Sums of squares for the XYZ chain in a field

Each site n ∈ ℤ has a spin ½, with Pauli matrices Xₙ, Yₙ, Zₙ, and

H = Σₙ [XₙXₙ₊₁ + 0.75 YₙYₙ₊₁ + 2 ZₙZₙ₊₁ − 0.25 Zₙ].

Bound the ground-state energy per site, e, by writing H as a constant plus squares.

Bounds are rounded outwards (lower ones down, upper ones up), but values after ≈ are rounded to the nearest. Gaps come from the printed numbers, unless stated otherwise.

Term by term, e ≥ −4. Anticommuting terms do better: (0.75Y₁Y₂ − 0.25Z₁)² = 0.625 and (X₁X₂ + 2Z₂Z₃)² = 5, so e ≥ −√0.625 − √5 ≥ −3.027.

A square A†A has a nonnegative mean, and a Pauli string's lies in [−1, 1]. Write ≃ for equality once summed over translates.
A = 11 + 8Z₁Z₂ + 7Y₂Y₃ has A†A = 234 + 176Z₁Z₂ + 154Y₂Y₃ ≃ 234 + 154Y₁Y₂ + 176Z₁Z₂.
B = 8 − Z₁ + 11Z₁Z₂ + 7iZ₁Y₂X₃ has B†B = 235 − 16Z₁ − 22Z₂ + 176Z₁Z₂ + 154X₂X₃ ≃ 235 − 38Z₁ + 154X₁X₂ + 176Z₁Z₂.
The summand of H is then ≃ (3/616) A†A + (1/154) B†B − 821/308 − (1/308) Z₁, so e ≥ −821/308 − 1/308 = −411/154 ≈ −2.6688.

A better choice:
C = 6Z₁ + 8Z₂ − 5Z₃ − 6Z₄ + iX₁Y₂ − 4iX₂Y₃ + 4iY₂X₃ has C†C = 194 + 16X₁X₂ − 12Y₁Y₂ + 96Z₁Z₂ + 104X₂X₃ + 104Y₂Y₃ − 112Z₂Z₃ + 60Z₃Z₄ + 8X₁X₃ − 60Z₁Z₃ − 96Z₂Z₄ − 72Z₁Z₄ ≃ 194 + 120X₁X₂ + 92Y₁Y₂ + 44Z₁Z₂ + 8X₁X₃ − 156Z₁Z₃ − 72Z₁Z₄.
D = 1 − 10Z₂ − 10Z₃ − 6Z₄ − 5Z₅ − 5iX₁Y₂ + iX₂Y₃ + iY₂X₃ has D†D = 289 − 20Z₂ − 20Z₃ − 12Z₄ − 10Z₅ + 100X₁X₂ − 40X₂X₃ + 40Y₂Y₃ + 202Z₂Z₃ + 120Z₃Z₄ + 60Z₄Z₅ − 10X₁X₃ + 120Z₂Z₄ + 100Z₃Z₅ + 100Z₂Z₅ ≃ 289 − 62Z₁ + 60X₁X₂ + 40Y₁Y₂ + 382Z₁Z₂ − 10X₁X₃ + 220Z₁Z₃ + 100Z₁Z₄.
The summand of H is then ≃ 0.00615 C†C + 0.00436 D†D − 2.45314 + 0.02032 Z₁ + 0.0004 X₁X₂ + 0.0098 Y₁Y₂ + 0.06388 Z₁Z₂ − 0.0056 X₁X₃ + 0.0002 Z₁Z₃ + 0.0068 Z₁Z₄, so e ≥ −2.56014, after subtracting the sizes of the leftover strings.

Matrix-product states of bond dimension χ give e ≤ −2.351 (χ = 2), −2.364 (χ = 4) and −2.365 (χ = 8 to 32). From its unrounded means, the best has ⟨C†C⟩ = 16 and ⟨D†D⟩ = 12. With their weights these contribute 0.098 + 0.052 = 0.150 to its excess of about 0.195 over −2.56014, and the leftover strings the rest. The best product state found has −2.000, which puts the correlation energy at about 0.365. Gaps to −2.365 below are fractions of that.

A semidefinite program finds the best squares built from all strings, of limited length, in a window of sites, with leftover terms of H bounded by their size:

most factors | most sites spanned | window | strings | e ≥ | gap | time
1 | 1 | 4 | 13 | −3.75001 | 379% | 0.02 s
1 | 1 | 12 | 37 | −3.75001 | 379% | 0.03 s
2 | 2 | 4 | 40 | −2.593 | 62% | 0.03 s
2 | 2 | 10 | 112 | −2.450 | 23% | 0.1 s
2 | 3 | 6 | 100 | −2.461 | 26% | 0.1 s
3 | 3 | 4 | 112 | −2.593 | 62% | 0.08 s
3 | 3 | 6 | 208 | −2.448 | 23% | 0.7 s
2 | 3 | 10 | 184 | −2.429 | 18% | 0.7 s
3 | 3 | 8 | 304 | −2.405 | 11% | 4 s
3 | 4 | 6 | 397 | −2.448 | 23% | 3 s

So −2.405 ≤ e ≤ −2.365. The lower bound comes from the row (3, 3, 8), by a separate certificate that is not printed. The row (2, 3, 10) falls from −2.429 to −2.441 when the squares may not use Yₙ anywhere, −2.438 without XₙZₙ₊₁, −2.438 without ZₙXₙ₊₁, −2.433 without Xₙ, −2.433 without YₙZₙ₊₁, −2.433 without ZₙYₙ₊₁ and −2.433 without Zₙ. Dropping ZₙZₙ₊₁ alone widens its unrounded gap by under 2%. Other strings, which it uses no more than these, were not tested.

uncertified mean | best row's optimum | trial state
XₙXₙ₊₁ | −0.455 | −0.402
YₙYₙ₊₁ | −0.440 | −0.391
ZₙZₙ₊₁ | −0.810 | −0.835
Zₙ | 0.001 | 0.00003
XₙXₙ₊₂ | 0.130 | 0.101
ZₙZₙ₊₂ | 0.628 | 0.678
ZₙZₙ₊₃ | −0.612 | −0.665